Low levels of a potential that changes its power in six dimensions, bounded by tangent power laws

In the continuum in six dimensions, H = −∇² + V(r) (ħ = 1, mass ½), with V(r) = 0.5(1 + r²)^(3/4). A level (n,ℓ) has n radial nodes and angular momentum ℓ. Bound (0,0), (0,1), (1,1), (0,3), (2,0), (1,2), (0,4), (2,1) and (3,0), with errors relative to each level's kinetic energy.

Bounds are rounded outwards (lower ones down, upper ones up). Errors and gaps come from the printed numbers.

Here V′ = 0.75r/(1 + r²)^(1/4) is positive, and V″ = 0.375(2 + r²)/(1 + r²)^(5/4). If V is a convex function of h(r), each tangent c + a h lies below V and bounds every level from below, by min–max. Concavity gives upper bounds. Any contact radius t is valid. The tables round the best t, and give the tangent's a and c, the level in the potential a h, and the bound that results. Errors are measured from the middle of the node count's intervals, in the last table.

For h = −1/r, rV″ + 2V′ = 0.375r(6 + 5r²)/(1 + r²)^(5/4) is positive, so V is convex in h. Then a = 0.75t³/(1 + t²)^(1/4) and c = 0.25(2 + 5t²)/(1 + t²)^(1/4). The Coulomb levels give E ≥ c − 0.25a²/N², with N = n + ℓ + 2.5. This is best where t³V′ = 0.75t⁴/(1 + t²)^(1/4) equals 2N².
level | N | t | a | c | level of a h | lower | error
(0,0) | 2.5 | 2.3 | 5.762 | 4.491 | −1.328 | 3.16 | 31%
(0,1) | 3.5 | 2.7 | 8.700 | 5.665 | −1.545 | 4.12 | 23%
(1,1) | 4.5 | 3.1 | 12.38 | 6.933 | −1.892 | 5.04 | 47%
(0,3) | 5.5 | 3.5 | 16.854 | 8.288 | −2.348 | 5.94 | 15%
(2,0) | 4.5 | 3.1 | 12.38 | 6.933 | −1.892 | 5.04 | 69%
(1,2) | 5.5 | 3.5 | 16.854 | 8.288 | −2.348 | 5.94 | 40%
(0,4) | 6.5 | 3.9 | 22.172 | 9.724 | −2.909 | 6.81 | 13%
(2,1) | 5.5 | 3.5 | 16.854 | 8.288 | −2.348 | 5.94 | 60%
(3,0) | 5.5 | 3.5 | 16.854 | 8.288 | −2.348 | 5.94 | 76%

For h = r², rV″ − V′ = −0.375r³/(1 + r²)^(5/4) is negative, so V is concave in h. Then a = 0.375/(1 + t²)^(1/4) and c = 0.125(4 + t²)/(1 + t²)^(1/4). The oscillator gives E ≤ c + M√a, with M = 4n + 2ℓ + 6. This is best where t³V′ = 0.75t⁴/(1 + t²)^(1/4) equals 0.5M².
level | M | t | a | c | level of a h | upper | error
(0,0) | 6 | 2.5 | 0.22853 | 0.7808 | 2.8683 | 3.650 | 3.6%
(0,1) | 8 | 2.9 | 0.214108 | 0.8857 | 3.7017 | 4.588 | 2.8%
(1,1) | 12 | 3.7 | 0.19155 | 1.129 | 5.252 | 6.39 | 5.6%
(0,3) | 12 | 3.7 | 0.191547 | 1.1295 | 5.2519 | 6.382 | 2.0%
(2,0) | 14 | 4 | 0.18468 | 1.231 | 6.016 | 7.25 | 7.0%
(1,2) | 14 | 4 | 0.18468 | 1.231 | 6.016 | 7.25 | 4.8%
(0,4) | 14 | 4 | 0.18468 | 1.2312 | 6.0164 | 7.248 | 1.7%
(2,1) | 16 | 4.4 | 0.17654 | 1.375 | 6.723 | 8.10 | 6.5%
(3,0) | 18 | 4.7 | 0.17107 | 1.488 | 7.445 | 8.94 | 7.6%

For h = r^(3/2), rV″ − V′/2 = 0.375r/(1 + r²)^(5/4) is positive, so V is convex in h. Then a = 0.5√t/(1 + t²)^(1/4) and c = 0.5/(1 + t²)^(1/4). By scaling, E ≥ c + ε a^(4/7), where ε is a node-count bound for −∇² + r^(3/2).
level | ε | t | a | c | level of a h | lower | error
(0,0) | 4.9867 | 2.5 | 0.4817875 | 0.30471 | 3.28540 | 3.5901 | 0.66%
(0,1) | 6.4089 | 2.9 | 0.486151 | 0.28548 | 4.24420 | 4.5296 | 0.37%
(1,1) | 8.9708 | 3.6 | 0.49079 | 0.2587 | 5.9731 | 6.231 | 0.60%
(0,3) | 9.1124 | 3.7 | 0.491265 | 0.25540 | 6.07074 | 6.3261 | 0.16%
(2,0) | 10.16 | 4 | 0.49248 | 0.2462 | 6.7782 | 7.024 | 0.80%
(1,2) | 10.269 | 4 | 0.49248 | 0.2462 | 6.8509 | 7.097 | 0.42%
(0,4) | 10.412 | 4 | 0.4924791 | 0.24624 | 6.94634 | 7.1925 | 0.14%
(2,1) | 11.426 | 4.3 | 0.49346 | 0.2380 | 7.6315 | 7.869 | 0.58%
(3,0) | 12.582 | 4.6 | 0.49426 | 0.2305 | 8.4114 | 8.641 | 0.71%

A validated node count gives the true levels. They are shown with the gap between the best bounds above, the uncertified kinetic energy and mean radius, and the local power 1 + rV″/V′ there:
level | E between | envelope gap | ⟨T⟩ | ⟨r⟩ | power
(0,0) | 3.59940 and 3.59941 | 4.2% | 1.41 | 2.42 | 1.57
(0,1) | 4.53640 and 4.53641 | 3.2% | 1.82 | 2.87 | 1.55
(1,1) | 6.2462 and 6.2463 | 6.2% | 2.56 | 3.52 | 1.54
(0,3) | 6.33029 and 6.33030 | 2.2% | 2.60 | 3.64 | 1.54
(2,0) | 7.0472 and 7.0473 | 7.8% | 2.90 | 3.78 | 1.53
(1,2) | 7.1093 and 7.1094 | 5.2% | 2.94 | 3.87 | 1.53
(0,4) | 7.19658 and 7.19659 | 1.9% | 2.98 | 3.98 | 1.53
(2,1) | 7.8880 and 7.8881 | 7.1% | 3.27 | 4.10 | 1.53
(3,0) | 8.6665 and 8.6666 | 8.3% | 3.60 | 4.34 | 1.53

Of the eight steps between these levels in order of energy, the envelopes prove (0,0) < (0,1), (0,1) < (1,1), (0,3) < (2,0), (0,4) < (2,1) and (2,1) < (3,0).